Be₂⁷⁺ at a bond length of 8, lowest δu state: finding a lower bound with a short, complete proof

An electron moves around two fixed nuclei on the z axis: A, of charge 4, at z = −4, and B, of charge 4, at z = 4. Its distances are a from A and b from B. E is the lowest level with angular momentum 2 about the z axis that is odd in z. In atomic units, without the constant Coulomb energy between A and B,
  H = −∇²/2 + V, with V = −4/a − 4/b.
A large variational calculation gives a computed E, which guides the searches but is not used in the proofs. The task is to prove a lower bound without a basis set, and to find an upper bound.

Use the prolate spheroidal coordinates λ = (a + b)/8 and μ = (a − b)/8, and let p = λ² − μ², so that λ ≥ 1, −1 ≤ μ ≤ 1 and V = −2λ/p. The lowest state is unique and has no nodes beyond those that its symmetry forces, so it is χ times a function of λ and μ that is even in μ, where χ = (x + iy)²z. As ∇²χ = 0, ∇²(χf) = χΔf, where Δf = ∇²f + 2∇χ·∇f/χ. Then
  |∇λ|² = (λ² − 1)/(16p), |∇μ|² = (1 − μ²)/(16p), ∇λ·∇μ = 0, Δλ = λ/(2p) − 1/(8λp), Δμ = 1/(8μp) − μ/(2p).

The local energy of φ = χ exp(−S) is
  W = Hφ/φ = V + ΔS/2 − |∇S|²/2.
For any state ψ of this form, integration by parts gives ⟨ψ|H − W|ψ⟩ = ∫|∇ψ − ψ∇φ/φ|²/2 ≥ 0, so E ≥ inf W (Barta's inequality). Here S must be finite inside the region. It may have cusps, but no kink across a surface, which would add a delta function to W. To be checked by hand, the proof must be short, so allow at most 15 terms in the numerator of W minus a constant, as one fraction in λ and μ. Limits are for ε → 0⁺. Proved bounds are rounded outwards, the window comes from the printed bounds, and its percentage is rounded up.

A beam search adds simple terms to S one at a time, within that limit, with constants sized from the variational calculation. At each step it keeps up to three forms of S, judged by their gap to the computed E and the length of the numerator, and in all it tries about 50. The steps below retrace the winning form, and show in hindsight that all but the last fall short of the final bound. Each new term is compared with others that are picked afterwards, from those that do clearly worse, or from the best few of those that are too long for the search.

Start with S = αλ, for which
  W = −α/(16λp) − α²(λ² − 1)/(32p) + (α − 8)λ/(4p).
A search over simple configurations finds a few that bound inf W from above.
  At λ = 1 + ε, μ = 1 (at B), εW tends to C₁ = 3α/32 − 1, which must not be negative.
  At λ = 1/ε + 1, μ = 0 (far away, in the midplane), W tends to W₁ = −α²/32.
So inf W ≤ W₁ + 6C₁ = −α²/32 + 9α/16 − 6 = −111/32 − (α − 9)²/32. Whatever the coefficients, that is at most −3.4.

Some candidates for a term βf, with all the coefficients optimized (computed):
  f | terms in the numerator | best β | inf W
  ln(1 + λ + μ) + ln(1 + λ − μ) | 19 | 11 | −1.53
  ln(2 − μ²) | 13 | 3.2 | −1.48
  λμ² | 10 | −3.1 | −1.94
  ln(1 + λ² − μ²) | 19 | 4.4 | −1.58
  μ² | 6 | −2.3 | −1.43
The winning form has f = μ², for which Δf = 3(1 − 3μ²)/(8p), so that S = αλ + βμ² and
  W = −α/(16λp) + β(1 − μ²)/(16p) + β/(8p) − α²(λ² − 1)/(32p) + (α − 8)λ/(4p) − βμ²/(2p) − β²μ²(1 − μ²)/(8p).
A search over simple configurations finds a few that bound inf W from above.
  At λ = 1, μ = 0.75 (between A and B, 1.0 from B), W is W₁ = −9β²/128 + 3α/7 − 33β/112 − 32/7.
  At λ = 2, μ = 0.75 (5.0 from B), W is W₂ = −3α²/110 − 63β²/7040 + 3α/22 − 3β/80 − 64/55.
So inf W ≤ W₁/3 + 2W₂/3 = −α²/55 − 207β²/7040 + 18α/77 − 69β/560 − 2656/1155, which is concave. Whatever the coefficients, that is at most −1.419.

Some candidates for a term γf, with all the coefficients optimized (computed):
  f | terms in the numerator | best γ | inf W
  ln(2 − μ²) | 14 | −1.0 | −1.410
  ln(λ) | 7 | 0.35 | −1.404
  λμ² | 11 | no gain (meaning under about 1% of what is left to gain)
  λ² | 8 | no gain
  ln(0.5 + λ + μ) + ln(0.5 + λ − μ) | 24 | 0.19 | −1.405
Another candidate within the limit, ln(1 + μ²), does better at this step. But the winning form has f = ln(λ), for which Δf = (7 − 1/λ²)/(16p), so that S = αλ + βμ² + γ ln(λ) and
  W = −γ(λ² − 1)/(32λ²p) − γ/(16λ²p) − α/(16λp) + β(1 − μ²)/(16p) + (β + 2γ)/(8p) + (α − 8)λ/(4p) − βμ²/(2p) − β²μ²(1 − μ²)/(8p) − (γ/λ + α)²(λ² − 1)/(32p).
A search over simple configurations finds a few that bound inf W from above.
  At λ = 1.25, μ = 0.75 (2.0 from B), W is W₁ = −9α²/512 − 9αγ/320 − 63β²/2048 − 9γ²/800 + 21α/80 − 33β/256 + 159γ/800 − 5/2.
  At λ = 2.5, μ = 1 (on the axis, 6.0 from B), W is W₂ = −α²/32 − αγ/40 − γ²/200 + 4α/35 − β/14 + 57γ/1400 − 20/21.
So inf W ≤ 9W₁/10 + W₂/10 = −97α²/5120 − 89αγ/3200 − 567β²/20480 − 17γ²/1600 + 1387α/5600 − 2207β/17920 + 2049γ/11200 − 197/84, which is concave. Whatever the coefficients, that is at most −1.397.

Some candidates for a term δf, with all the coefficients optimized (computed):
  f | terms in the numerator | best δ | inf W
  μ⁶ | 11 | 0.15 | −1.3901
  1/λ² | 10 | −0.073 | −1.4029
  λμ² | 12 | no gain
  μ⁴/λ² | 16 | 0.14 | −1.4009
  ln(2 + μ) + ln(2 − μ) | 17 | −7.6 | −1.3868
The winning form has f = μ⁶, for which Δf = 3(7μ⁴ − 13μ⁶)/(8p), so that S = αλ + βμ² + γ ln(λ) + δμ⁶.
The optimum has α ≈ 6.30, β ≈ −2.47, γ ≈ 0.334 and δ ≈ 0.151. To leave room to round the coefficients, aim for E ≥ −1.392.

Round the coefficients to fractions one at a time, optimizing the rest again. Repeat with larger denominators, and keep the shortest proof found. With S = 6.32λ − 2.5μ² + 0.32 ln(λ) + 0.16μ⁶,
  p(V + 1.392) = 1.392λ² − 2λ − 1.392μ²
  pΔS/2 = −0.01/λ² − 0.395/λ + 0.07 + 1.58λ − 0.46875 + 1.40625μ² + 0.21μ⁴ − 0.39μ⁶
  p|∇S|²/2 = 0.03125(0.32/λ + 6.32)²(λ² − 1) + 0.03125(1 − μ²)(0.96μ⁵ − 5μ)²
The variables separate, as p(W + 1.392) = F + G with
  F = −0.0068/λ² − 0.2686/λ + 1.315 − 0.5464λ + 0.1438λ²
  G = −0.46875 + 0.01425μ² + 0.21μ⁴ − 0.39μ⁶ − 0.03125(1 − μ²)(0.96μ⁵ − 5μ)²
Numerically, F is lowest near λ = 1.42, at 0.6365, and G near μ = 0.70, at −0.6349. As p > 0, it is enough to prove F ≥ 0.636 and G ≥ −0.636.
Clearing the denominators of F,
  N = 5000λ²(F − 0.636) = −34 − 1343λ + 3395λ² − 2732λ³ + 719λ⁴
Put λ = 1 + v, with v ≥ 0. Then
  N = 5 + 127v − 487v² + 144v³ + 719v⁴
    Its terms come closest to cancelling near v = 0.44, so try simple squares, including some that are small there, and choose among them by linear programming:
    = v(14 + 13v)(3 − 7v)² + (4 − 21v²)²/6 + 7/3 + v + 12v² + 4v³ + 17v⁴/2
Clearing the denominators of G,
  M = 20000(0.636 + G) = 3345 − 15340μ² + 19825μ⁴ − 1800μ⁶ − 6000μ⁸ − 576μ¹⁰ + 576μ¹²
Using the symmetry, take 0 ≤ μ ≤ 1. Then
  M = 10(1 − 2μ²)²(1 − μ²)(204 + 7μ⁸) + 1304(1 − 2μ²)²(1 − μ⁴) + 139μ²(1 − 3μ² + 2μ⁴)²/2 + μ⁶(1 − 4μ⁴)² + μ²(1 − μ⁴)²(6 + 10μ² + 251μ⁴) + 1 + μ²/2 + μ⁶/2 + 6μ¹² + 13μ¹⁴
In the final forms, every term is a product of squares and of factors that are nonnegative in the allowed ranges, so W ≥ −1.392 everywhere, and E ≥ −1.392.

For an upper bound, try ψ = χP exp(−S), with S = αλ and P a polynomial. With the parameters optimized (computed), a constant polynomial gives −1.2639.
For one more term in it, seven candidates are tried. The best, and a few of those that do clearly worse, would give:
  λ²μ²: −1.3620
  λ²: −1.2639
  μ⁴: −1.3751
Keep μ⁴.
The other six are tried for the next term, and are listed in the same way:
  λμ²: −1.37613
  λ²μ²: −1.37609
  λ²: −1.37506
  μ²: −1.37615
  λ³: −1.37506
Keep μ².

Take S = 13λ/2 and P = 1 + 7μ⁴ + μ². By the variational principle E ≤ ⟨WP² + |∇P|²/2⟩/⟨P²⟩, where ⟨X⟩ is the mean of X with weight |χ|² exp(−2S). Here
  W = V + ΔS/2 − |∇S|²/2 = −(52/λ − 169 + 48λ + 169λ²)/(128p)
  P² = 1 + 2μ² + 15μ⁴ + 14μ⁶ + 49μ⁸
  |∇P|²/2 = (μ² + 27μ⁴ + 168μ⁶ − 196μ⁸)/(8p)
The volume element times |χ|² is proportional to λ²μ²(1 − μ²)²(λ² − 1)²(λ² − μ²), with μ from 0 to 1 and λ from 1 to ∞. Every integrand is then a polynomial times exp(−kλ), and the integrals Aₙ of λⁿ exp(−kλ) obey Aₙ = A₀ + nAₙ₋₁/k.
With the exact means, ⟨P²⟩ ≈ 6.27710 and ⟨WP² + |∇P|²/2⟩ ≈ −8.63720, which proves E ≤ −1.3759.

Together, −1.392 ≤ E ≤ −1.3759, a window of 0.0161. The continuum for this symmetry starts at 0, so the state is bound, and the window is at most 1.2% of its binding energy.